Levels of the one-dimensional well 1/(1 + x²)⁵, from integrals of the potential

On the whole line, H = −d²/dx² − g v(x), with v = 1/(1 + x²)⁵. Write its levels as −κ², with κ₁ > κ₂ > …. Bound κ₁ for g = 1.5, 4, 10, 20, 40 and 100, using only integrals of v and its derivatives. Relative errors are in brackets.

Bounds are rounded outwards (lower ones down, upper ones up). Percentages come from the printed numbers.

The Faddeev–Zakharov trace identities say that Σκ = I₁ + m₀, Σκ³ = I₃ − 3m₂, Σκ⁵ = I₅ + 5m₄ and Σκ⁷ = I₇ − 7m₆. The I are the Korteweg–de Vries integrals below, and mₙ = −∫₀^∞ kⁿ ln|t(k)| dk/π, where t is the transmission amplitude. Since |t| ≤ 1, the mₙ are moments of a positive measure, and dropping them gives bounds that alternate in direction.

Here v′ = −10x/(1 + x²)⁶ and v″ = 10(11x² − 1)/(1 + x²)⁷. Over the whole line, and enclosed in interval arithmetic,
∫v = 35π/128 ≈ 0.8590292
∫v² = 12155π/65536 ≈ 0.5826730
∫v³ = 5014575π/33554432 ≈ 0.4694984
∫v⁴ = 4418157975π/34359738368 ≈ 0.4039627
∫v′² = 104975π/131072 ≈ 2.516088
∫vv′² = 242371125π/536870912 ≈ 1.4182764
∫v″² = 1526175π/131072 ≈ 36.58005

I₁ = (1/4)∫gv ≈ 0.2147573g
I₃ = (3/16)∫g²v² ≈ 0.1092512g²
I₅ = (5/32)∫(g³v³ − g²v′²/2) ≈ 0.07335912g³ − 0.1965694g²
I₇ = (35/256)∫(g⁴v⁴ − 2g³vv′² + g²v″²/5) ≈ 0.05522928g⁴ − 0.3878100g³ + 1.000236g²

For g ≤ 10 there is exactly one level: I₁ > 0 requires one, a wall at x = 0 removes at most one, and a validated node count finds none on either side of it. So κ₁ lies above I₁ and I₅^(1/5) (if I₅ > 0), and below I₃^(1/3) and I₇^(1/7). Cauchy–Schwarz does better: m₂² ≤ m₀m₄ raises the lower bound, and m₄² ≤ m₂m₆ lowers the upper one. Errors are measured from the middle of the node count's interval.
- g = 1.5: the four integrals are about 0.322136, 0.245815, −0.194694 and 1.22127. So κ₁ is above 0.322 (39%), and below 0.627 (19%) and 1.029 (95%). Cauchy–Schwarz leaves 0.407 (23%) to 0.583 (11%), and node counting gives 0.5275 < κ₁ < 0.5276.
- g = 4: the four integrals are about 0.859029, 1.74802, 1.54987 and 5.32263. So κ₁ is above 0.85 (26%) and 1.091 (5.6%), and below 1.205 (4.2%) and 1.27 (9.8%). Cauchy–Schwarz leaves 1.122 (3.0%) to 1.170 (1.2%), and node counting gives 1.1561 < κ₁ < 1.1562.
- g = 10: the four integrals are about 2.14757, 10.9251, 53.7022 and 264.506. So κ₁ is above 2.147 (3.2%) and 2.21818 (0.0060%), and below 2.21893 (0.028%) and 2.21852 (0.0093%). Cauchy–Schwarz leaves 2.21819 (0.0056%) to 2.21842 (0.0048%), and node counting gives 2.218313 < κ₁ < 2.218314.

With any number of levels, κ₁³ ≤ I₃, κ₁⁷ ≤ I₇ and κ₁² ≥ I₅/I₃. If κ₁³ has to exceed I₃/2, then κ₁⁵ + (I₃ − κ₁³)^(5/3) ≥ I₅ is stronger.
- g = 20: the four integrals are about 4.29515, 43.7005, 508.245 and 6134.30. So κ₁ is below 3.523 (1.4%) and 3.47624 (0.018%), and above 3.410 (1.9%) and 3.4734 (0.064%). As I₁ exceeds the best upper bound, there are at least two levels. Node counting gives 3.475620 < κ₁ < 3.475621, and numerically κ ≈ 3.476 and 1.134, whose cubes make up 99% of I₃.
- g = 40: the four integrals are about 8.59029, 174.802, 4380.47 and 118167. So κ₁ is below 5.60 (5.8%) and 5.305 (0.26%), and above 5.00 (5.5%) and 5.2893 (0.033%). As I₁ exceeds the best upper bound, there are at least two levels. Node counting gives 5.29103 < κ₁ < 5.29104, and numerically κ ≈ 5.291, 2.978 and 0.5327, whose cubes make up 99.9% of I₃.
- g = 100: the four integrals are about 21.4757, 1092.51, 71393.4 and 5145120. So κ₁ is below 10.30 (15%) and 9.10 (1.9%), and above 8.08 (9.6%). As I₁ exceeds twice the best upper bound, there are at least three levels. Node counting gives 8.934 < κ₁ < 8.935, and numerically κ ≈ 8.934, 6.649, 4.292 and 1.844, whose cubes make up 99.99% of I₃.